At which order in the interaction does each density-matrix bound fail? Cyanodiazene (HNNCN), (8e, 8o)

The model geometry is planar Cs, with these bond lengths in Å: N1–N2 1.20; C–N2 1.36; C–N3 1.16; N1–H 1.03. Angles: N2–C–N3 180°, C–N2–N1 122°, H–N1–N2 107°. Dihedral: C–N2–N1–H 180°. H is the Coulomb Hamiltonian of 8 electrons in the 8 active orbitals of a ¹A′ CASSCF/cc-pVDZ solution, with 10 inner orbitals (10 a′) kept full. The orbitals listed are the canonical Hartree–Fock orbitals of this H. This finite model is defined by its integrals in double precision, and its lower bounds say nothing about the continuum.

Orbitals (Cs labels; main atomic weights):
1 (a′): σ(N1–N2); N1 2p 45%, N2 2p 43%
2 (a″): π(N1–N2, C–N2); N2 2p 46%, N1 2p 31%
3 (a′): in-plane π(C–N3); N3 2p 56%, C 2p 40%
4 (a″): π(C–N3); N3 2p 44%, C 2p 33%
5 (a″): π*(N1–N2); N1 2p 44%, N2 2p 28%
6 (a′): in-plane π*(C–N3); C 2p 51%, N3 2p 43%
7 (a″): π*(C–N); C 2p 42%, N3 2p 30%
8 (a′): σ*(N1–N2); N1 2p 33%, N2 2p 30%, N2 2s 17%

The determinant Φ with occupations |22220000⟩ lies at −201.7142 hartree. E is H's lowest singlet eigenvalue, in millihartree (mEh) from there, and −E will be called the correlation energy. Now let F be Φ's Fock operator and H(λ) = F + λ(H − F), with integrals again in double precision. E(λ) is its lowest singlet eigenvalue minus ⟨Φ|H(λ)|Φ⟩. How do the lower bounds on E(λ)/λ² depend on λ?

Energy bounds are rounded outwards (lower ones down, upper ones up). The gaps and percentages that follow come from the printed numbers.

⟨H⟩ is linear in the one- and two-electron density matrices (the moments), so its minimum under conditions that every state obeys is a lower bound, here certified in interval arithmetic. The minimizing moments are called the optimum. With annihilators a, occupations n = a†a and their total N, ⟨B†B⟩ ≥ 0 for any linear combination B of monomials aa (D), a†a† (Q) or a†a (G). For aaa (T1) or a†aa (T2), the three-electron terms cancel in ⟨B†B + BB†⟩ ≥ 0. The moments are spin-invariant, and obey the sum rules ⟨X(N − 8)⟩ = ⟨XS_z⟩ = 0 for X = 1 or a†a.

The orbital energies are −978, −622, −489, −470, 141, 326, 393, 958 mEh. As λ → 0, E/λ² tends to the MP2 energy. In it, moving electrons i,j → a,b gives −c(x² + y² − xy)/Δ, with the repulsion integrals x = (i,a|j,b) and y = (i,b|j,a), the rise Δ in orbital energies, and c = 1, 2 or 4 orderings of the indices. The largest terms are:
3,4 → 6,7: (3,6|4,7) = 98 and (3,7|4,6) = 12, so −4×(98² + 12² − 98×12)/1678 = −20.4
1,2 → 5,8: (1,5|2,8) = −16 and (1,8|2,5) = −111, so −4×(16² + 111² − 16×111)/2699 = −16.0
3,3 → 6,6: (3,6|3,6) = 159, so −159²/1630 = −15.5
3,4 → 5,6: (3,5|4,6) = −7 and (3,6|4,5) = −65, so −4×(7² + 65² − 7×65)/1426 = −10.7
1,1 → 8,8: (1,8|1,8) = 190, so −190²/3872 = −9.3
2,2 → 5,5: (2,5|2,5) = 117, so −117²/1526 = −9.0
2,4 → 5,7: (2,5|4,7) = 68 and (2,7|4,5) = 46, so −4×(68² + 46² − 68×46)/1626 = −8.9
From unrounded integrals, all terms add up to −130.93 (uncertified).

Bounds on E/λ², from above by the numerically exact full-CI state Ψ, with each gap as a share of that correlation energy. Pauli caps each spin orbital at one electron, and – was not solved.
λ | weight of Φ | upper | D+Pauli | DQ | DG | DQG | DQG+T1 | DQG+T1+T2
1/32 | 0.99993 | −131.560 | −125253 (95106%) | −742 (464%) | −138.10 (5.0%) | −135.62 (3.1%) | −132.596 (0.79%) | –
1/16 | 0.99972 | −132.199 | −62877 (47462%) | −726 (449%) | −138.80 (5.0%) | −136.29 (3.1%) | −133.234 (0.78%) | –
1/8 | 0.9988 | −133.5020 | −31691 (23638%) | −696 (421%) | −140.25 (5.1%) | −137.68 (3.1%) | −134.555 (0.79%) | −133.5054 (0.0025%)
1/4 | 0.9952 | −136.2117 | −16103 (11722%) | −647 (375%) | −143.36 (5.2%) | −140.69 (3.3%) | −137.393 (0.87%) | −136.2334 (0.016%)
1/2 | 0.9788 | −142.1653 | −8325 (5756%) | −587 (313%) | −150.61 (5.9%) | −147.73 (3.9%) | −144.012 (1.3%) | −142.3167 (0.11%)
1 | 0.893 | −158.015 | −4456 (2720%) | −1889 (1095%) | −171.31 (8.4%) | −168.33 (6.5%) | −162.70 (3.0%) | −159.060 (0.66%)
2 | 0.031 | −263.554 | −2597 (885%) | −2039 (674%) | −283.08 (7.4%) | −280.14 (6.3%) | −269.23 (2.2%) | −265.353 (0.68%)
−1/2 | 0.9848 | −121.6355 | −13554 (11043%) | −1323 (988%) | −128.30 (5.5%) | −126.50 (4.0%) | −123.69 (1.7%) | −121.6946 (0.049%)
−1 | 0.948 | −113.524 | −7684 (6669%) | −3888 (3325%) | −121.81 (7.3%) | −121.01 (6.6%) | −118.08 (4.0%) | −114.151 (0.55%)
seconds at λ = 1 | – | – | 0.2 | 0.1 | 0.2 | 0.2 | 0.6 | 5.0

If a gap in E goes as λᵖ, then doubling λ multiplies the gap in E/λ² by 2ᵖ⁻².
conditions | λ | p
D+Pauli | 1/32 to 1/16 | 2 + log₂(62744.801/125121.44) = 1.0
DQ | 1/32 to 1/16 | 2 + log₂(593.801/610.44) = 2.0
DG | 1/32 to 1/16 | 2 + log₂(6.601/6.54) = 2.0
DQG | 1/32 to 1/16 | 2 + log₂(4.091/4.06) = 2.0
DQG+T1 | 1/32 to 1/16 | 2 + log₂(1.035/1.036) = 2.0
DQG+T1+T2 | 1/8 to 1/4 | 2 + log₂(0.0217/0.0034) = 4.7
To judge by these couplings: D+Pauli fails already at first order; DQ, DG, DQG and DQG+T1 get the second-order (MP2) term wrong; DQG+T1+T2 has an error that falls much faster than λ².

An eigenvalue is the least value of a condition's mean square over B with coefficients of norm 1. These are uncertified, like the moments below (– if above −10⁻⁵).
λ | 1/8 | 1/4 | 1/2 | 1 | 2 | −1/2 | −1
G at the DQ optimum | −0.031 | −0.11 | −0.41 | −3.0 | −3.0 | −0.84 | −3.0
T1 at the DQG optimum | −0.00006 | −0.00026 | −0.0013 | −0.0092 | −0.12 | −0.00061 | −0.0028
T2 at the DQG optimum | −0.00013 | −0.00056 | −0.0025 | −0.014 | −0.19 | −0.0016 | −0.0060

At λ = 1/4, the DQ optimum violates G, for example on orbitals 1 [σ(N1–N2)] and 2 [π(N1–N2, C–N2)]. For B = a†₁↑a₂↑, B†B = (1−n₁↑)n₂↑ = n₂↑ − n₁↑n₂↑ has the rounded mean 0.000 in Ψ, but −0.004 in that optimum.

At λ = 1/4, the DQG optimum violates T1, for example on orbitals 1 [σ(N1–N2)], 3 [in-plane π(C–N3)] and 6 [in-plane π*(C–N3)]. For B = a₆↑a₃↑a₁↑ (braces are anticommutators), {B†, B} = n₁↑n₃↑n₆↑ + (1−n₁↑)(1−n₃↑)(1−n₆↑) = 1 − n₁↑ − n₃↑ − n₆↑ + n₁↑n₃↑ + n₁↑n₆↑ + n₃↑n₆↑ has the mean 0.00002 in Ψ, but −0.00008 in that optimum.

At λ = 2, the DQ optimum violates G, for example on orbitals 4 [π(C–N3)] and 8 [σ*(N1–N2)]. For B = a†₄↑a₈↓, B†B = (1−n₄↑)n₈↓ = n₈↓ − n₄↑n₈↓ has the mean 0.036 in Ψ, but −1.107 in that optimum.

At λ = 2, the DQG optimum violates T1, for example on orbitals 2 [π(N1–N2, C–N2)], 3 [in-plane π(C–N3)], 4 [π(C–N3)] and 5 [π*(N1–N2)]. Take B₁ = a₅↑a₄↑a₃↑ and B₂ = a₄↑a₃↑a₂↑.
rounded mean of | Ψ | DQG
{B₁†, B₁} = n₃↑n₄↑n₅↑ + (1−n₃↑)(1−n₄↑)(1−n₅↑) = 1 − n₃↑ − n₄↑ − n₅↑ + n₃↑n₄↑ + n₃↑n₅↑ + n₄↑n₅↑ | 0.094 | 0.048
{B₂†, B₂} = n₂↑n₃↑n₄↑ + (1−n₂↑)(1−n₃↑)(1−n₄↑) | 0.123 | −0.016
{B₁†, B₂} = [n₃↑n₄↑ − (1−n₃↑)(1−n₄↑)]a†₅↑a₂↑ = −(1 − n₃↑ − n₄↑)a†₅↑a₂↑ | −0.028 | −0.078
The last column's −0.016 for B₂ is already impossible, and the cross term makes it worse. For B = B₁ + B₂, ⟨B†B + BB†⟩ = 0.048 − 0.016 − 2×0.078 = −0.124, against 0.161 in Ψ.

At λ = −1, the DG optimum violates Q, for example on orbitals 2 [π(N1–N2, C–N2)], 4 [π(C–N3)], 5 [π*(N1–N2)] and 7 [π*(C–N)]. Take B₁ = a†₇↑a†₇↓, B₂ = a†₅↑a†₅↓, B₃ = a†₄↑a†₄↓ and B₄ = a†₂↑a†₂↓.
rounded mean of | Ψ | DG
B₁†B₁ = (1−n₇↑)(1−n₇↓) = 1 − n₇↑ − n₇↓ + n₇↑n₇↓ | 0.9777 | 0.9786
B₂†B₂ = (1−n₅↑)(1−n₅↓) = 1 − n₅↑ − n₅↓ + n₅↑n₅↓ | 0.9737 | 0.9745
B₃†B₃ = (1−n₄↑)(1−n₄↓) = 1 − n₄↑ − n₄↓ + n₄↑n₄↓ | 0.0064 | 0.0093
B₄†B₄ = (1−n₂↑)(1−n₂↓) = 1 − n₂↑ − n₂↓ + n₂↑n₂↓ | 0.0053 | 0.0088
B₁†B₂ = a₇↓a₇↑a†₅↑a†₅↓ = a†₅↑a†₅↓a₇↓a₇↑ | 0.0040 | 0.0067
B₁†B₃ = a₇↓a₇↑a†₄↑a†₄↓ = a†₄↑a†₄↓a₇↓a₇↑ | 0.0540 | 0.0676
B₁†B₄ = a₇↓a₇↑a†₂↑a†₂↓ = a†₂↑a†₂↓a₇↓a₇↑ | 0.0235 | 0.0465
B₂†B₃ = a₅↓a₅↑a†₄↑a†₄↓ = a†₄↑a†₄↓a₅↓a₅↑ | 0.0486 | 0.0691
B₂†B₄ = a₅↓a₅↑a†₂↑a†₂↓ = a†₂↑a†₂↓a₅↓a₅↑ | 0.0627 | 0.0744
B₃†B₄ = a₄↓a₄↑a†₂↑a†₂↓ = a†₂↑a†₂↓a₄↓a₄↑ | 0.0037 | 0.0041
For B = B₁ + B₂ − 7B₃ − 6B₄, the last column gives ⟨B†B⟩ = 0.9786 + 0.9745 + 49×0.0093 + 36×0.0088 + 2×0.0067 − 14×0.0676 − 12×0.0465 − 14×0.0691 − 12×0.0744 + 84×0.0041 = −0.2812, against 0.3038 in Ψ.

The DQ gap is 130 times the DG gap with repulsion (λ = 1), and 456 times it with attraction (λ = −1).